Kerr modes with hopping on a square

The a are boson annihilation operators, with no limit on the numbers n = a†a. Enclose the lowest eigenvalue E₀ of
  (a) H = 4a₁†a₁ + 4a₂†a₂ + 4a₃†a₃ + 4a₄†a₄ + a₁†²a₁² + a₂†²a₂² + a₃†²a₃² + a₄†²a₄² − (12a₁ + 12a₂ + 12a₃ + 12a₄ + 3a₂†a₁ + 3a₄†a₁ + 3a₃†a₂ + 3a₄†a₃ + h.c.)
  (b) H = 6a₁†a₁ + 6a₂†a₂ + 6a₃†a₃ + 6a₄†a₄ + 3a₁†²a₁² + 3a₂†²a₂² + 3a₃†²a₃² + 3a₄†²a₄² − (8a₁ + 8a₂ + 8a₃ + 8a₄ + 6a₂†a₁ + 6a₄†a₁ + 6a₃†a₂ + 6a₄†a₃ + h.c.)
  (c) H = a₁†a₁ − 4a₂†a₂ − 2a₃†a₃ − 2a₄†a₄ + a₁†²a₁² + 3a₂†²a₂² + a₃†²a₃² + a₄†²a₄² − (2a₁ + 2a₂ + 12a₃ + 2a₄ + 6a₂†a₁ + 6a₄†a₁ + 3a₃†a₂ + a₄†a₃ + h.c.)
  (d) H = a₁†²a₁² + a₂†²a₂² + a₃†²a₃² + a₄†²a₄² − (6a₁ + 6a₂ + 6a₃ + 6a₄ + 4a₂†a₁ + 4a₄†a₁ + 4a₃†a₂ + 4a₄†a₃ + h.c.)

Bounds are rounded outwards (lower ones down, upper ones up). Percentages come from the rounded numbers as printed.

(a) With |A|² = A†A, put each term that changes the n's into a square:
  3|a₁ − a₂|² = 3a₁†a₁ + 3a₂†a₂ − (3a₂†a₁ + h.c.)
  3|a₁ − a₄|² = 3a₁†a₁ + 3a₄†a₄ − (3a₄†a₁ + h.c.)
  3|a₂ − a₃|² = 3a₂†a₂ + 3a₃†a₃ − (3a₃†a₂ + h.c.)
  3|a₃ − a₄|² = 3a₃†a₃ + 3a₄†a₄ − (3a₄†a₃ + h.c.)
  6|−2 + a₁|² = 24 + 6a₁†a₁ − (12a₁ + h.c.)
  6|−2 + a₂|² = 24 + 6a₂†a₂ − (12a₂ + h.c.)
  6|−2 + a₃|² = 24 + 6a₃†a₃ − (12a₃ + h.c.)
  6|−2 + a₄|² = 24 + 6a₄†a₄ − (12a₄ + h.c.)
Since a†²a² = n(n − 1), what is left is −96 and a function of each whole number n:
  n₁(n₁ − 1) − 8n₁ ≥ −20, at n₁ = 4
  n₂(n₂ − 1) − 8n₂ ≥ −20, at n₂ = 4
  n₃(n₃ − 1) − 8n₃ ≥ −20, at n₃ = 4
  n₄(n₄ − 1) − 8n₄ ≥ −20, at n₄ = 4
The squares are nonnegative, so adding all this gives E₀ ≥ −176.

For an upper bound, take coherent states with α = (2, 2, 2, 2), which replace each a and a† by its α. Then ⟨H⟩ = 4·4 + 4·4 + 4·4 + 4·4 + 16 + 16 + 16 + 16 − 24·2 − 24·2 − 24·2 − 24·2 − 6·4 − 6·4 − 6·4 − 6·4 = −160.

Hence −176 ≤ E₀ ≤ −160, a gap of 10% of the trial energy's depth below the vacuum (at 0).

(b) Take
  6|a₁ − a₂|² = 6a₁†a₁ + 6a₂†a₂ − (6a₂†a₁ + h.c.)
  6|a₁ − a₄|² = 6a₁†a₁ + 6a₄†a₄ − (6a₄†a₁ + h.c.)
  6|a₂ − a₃|² = 6a₂†a₂ + 6a₃†a₃ − (6a₃†a₂ + h.c.)
  6|a₃ − a₄|² = 6a₃†a₃ + 6a₄†a₄ − (6a₄†a₃ + h.c.)
  (4/3)|−3 + 2a₁|² = 12 + (16/3)a₁†a₁ − (8a₁ + h.c.)
  (4/3)|−3 + 2a₂|² = 12 + (16/3)a₂†a₂ − (8a₂ + h.c.)
  (4/3)|−3 + 2a₃|² = 12 + (16/3)a₃†a₃ − (8a₃ + h.c.)
  (4/3)|−3 + 2a₄|² = 12 + (16/3)a₄†a₄ − (8a₄ + h.c.)
What is left is −48 and
  3n₁(n₁ − 1) − (34/3)n₁ ≥ −50/3, at n₁ = 2
  3n₂(n₂ − 1) − (34/3)n₂ ≥ −50/3, at n₂ = 2
  3n₃(n₃ − 1) − (34/3)n₃ ≥ −50/3, at n₃ = 2
  3n₄(n₄ − 1) − (34/3)n₄ ≥ −50/3, at n₄ = 2
So E₀ ≥ −344/3 ≥ −114.6667.

For an upper bound, take coherent states with α = (1.5, 1.5, 1.5, 1.5). Then ⟨H⟩ = 6·2.25 + 6·2.25 + 6·2.25 + 6·2.25 + 3·5.0625 + 3·5.0625 + 3·5.0625 + 3·5.0625 − 16·1.5 − 16·1.5 − 16·1.5 − 16·1.5 − 12·2.25 − 12·2.25 − 12·2.25 − 12·2.25 = −89.25.

Hence −114.6667 ≤ E₀ ≤ −89.25, a gap of 28% of the trial energy's depth below the vacuum (at 0).

(c) Take
  |2a₁ − 3a₂|² = 4a₁†a₁ + 9a₂†a₂ − (6a₂†a₁ + h.c.)
  6|a₁ − a₄|² = 6a₁†a₁ + 6a₄†a₄ − (6a₄†a₁ + h.c.)
  (1/4)|4a₂ − 3a₃|² = 4a₂†a₂ + (9/4)a₃†a₃ − (3a₃†a₂ + h.c.)
  |a₃ − a₄|² = a₃†a₃ + a₄†a₄ − (a₄†a₃ + h.c.)
  |−2 + a₁|² = 4 + a₁†a₁ − (2a₁ + h.c.)
  |−2 + a₂|² = 4 + a₂†a₂ − (2a₂ + h.c.)
  (6/5)|−5 + 2a₃|² = 30 + (24/5)a₃†a₃ − (12a₃ + h.c.)
  |−2 + a₄|² = 4 + a₄†a₄ − (2a₄ + h.c.)
What is left is −42 and
  n₁(n₁ − 1) − 10n₁ ≥ −30, at n₁ = 5
  3n₂(n₂ − 1) − 18n₂ ≥ −36, at n₂ = 3
  n₃(n₃ − 1) − (201/20)n₃ ≥ −303/10, at n₃ = 6
  n₄(n₄ − 1) − 10n₄ ≥ −30, at n₄ = 5
So E₀ ≥ −1683/10 = −168.3.

For an upper bound, take coherent states with α = (2.2, 1.6, 2.2, 2.2). Then ⟨H⟩ = 4.84 − 4·2.56 − 2·4.84 − 2·4.84 + 23.4256 + 3·6.5536 + 23.4256 + 23.4256 − 4·2.2 − 4·1.6 − 24·2.2 − 4·2.2 − 12·3.52 − 12·4.84 − 6·3.52 − 2·4.84 = −142.7424.

Hence −168.3 ≤ E₀ ≤ −142.7424, a gap of 18% of the trial energy's depth below the vacuum (at 0).

(d) Take
  4|a₁ − a₂|² = 4a₁†a₁ + 4a₂†a₂ − (4a₂†a₁ + h.c.)
  4|a₁ − a₄|² = 4a₁†a₁ + 4a₄†a₄ − (4a₄†a₁ + h.c.)
  4|a₂ − a₃|² = 4a₂†a₂ + 4a₃†a₃ − (4a₃†a₂ + h.c.)
  4|a₃ − a₄|² = 4a₃†a₃ + 4a₄†a₄ − (4a₄†a₃ + h.c.)
  (3/5)|−5 + 2a₁|² = 15 + (12/5)a₁†a₁ − (6a₁ + h.c.)
  (3/5)|−5 + 2a₂|² = 15 + (12/5)a₂†a₂ − (6a₂ + h.c.)
  (3/5)|−5 + 2a₃|² = 15 + (12/5)a₃†a₃ − (6a₃ + h.c.)
  (3/5)|−5 + 2a₄|² = 15 + (12/5)a₄†a₄ − (6a₄ + h.c.)
What is left is −60 and
  n₁(n₁ − 1) − (52/5)n₁ ≥ −162/5, at n₁ = 6
  n₂(n₂ − 1) − (52/5)n₂ ≥ −162/5, at n₂ = 6
  n₃(n₃ − 1) − (52/5)n₃ ≥ −162/5, at n₃ = 6
  n₄(n₄ − 1) − (52/5)n₄ ≥ −162/5, at n₄ = 6
So E₀ ≥ −948/5 = −189.6.

For an upper bound, take coherent states with α = (2.4, 2.4, 2.4, 2.4). Then ⟨H⟩ = 33.1776 + 33.1776 + 33.1776 + 33.1776 − 12·2.4 − 12·2.4 − 12·2.4 − 12·2.4 − 8·5.76 − 8·5.76 − 8·5.76 − 8·5.76 = −166.8096.

Hence −189.6 ≤ E₀ ≤ −166.8096, a gap of 14% of the trial energy's depth below the vacuum (at 0).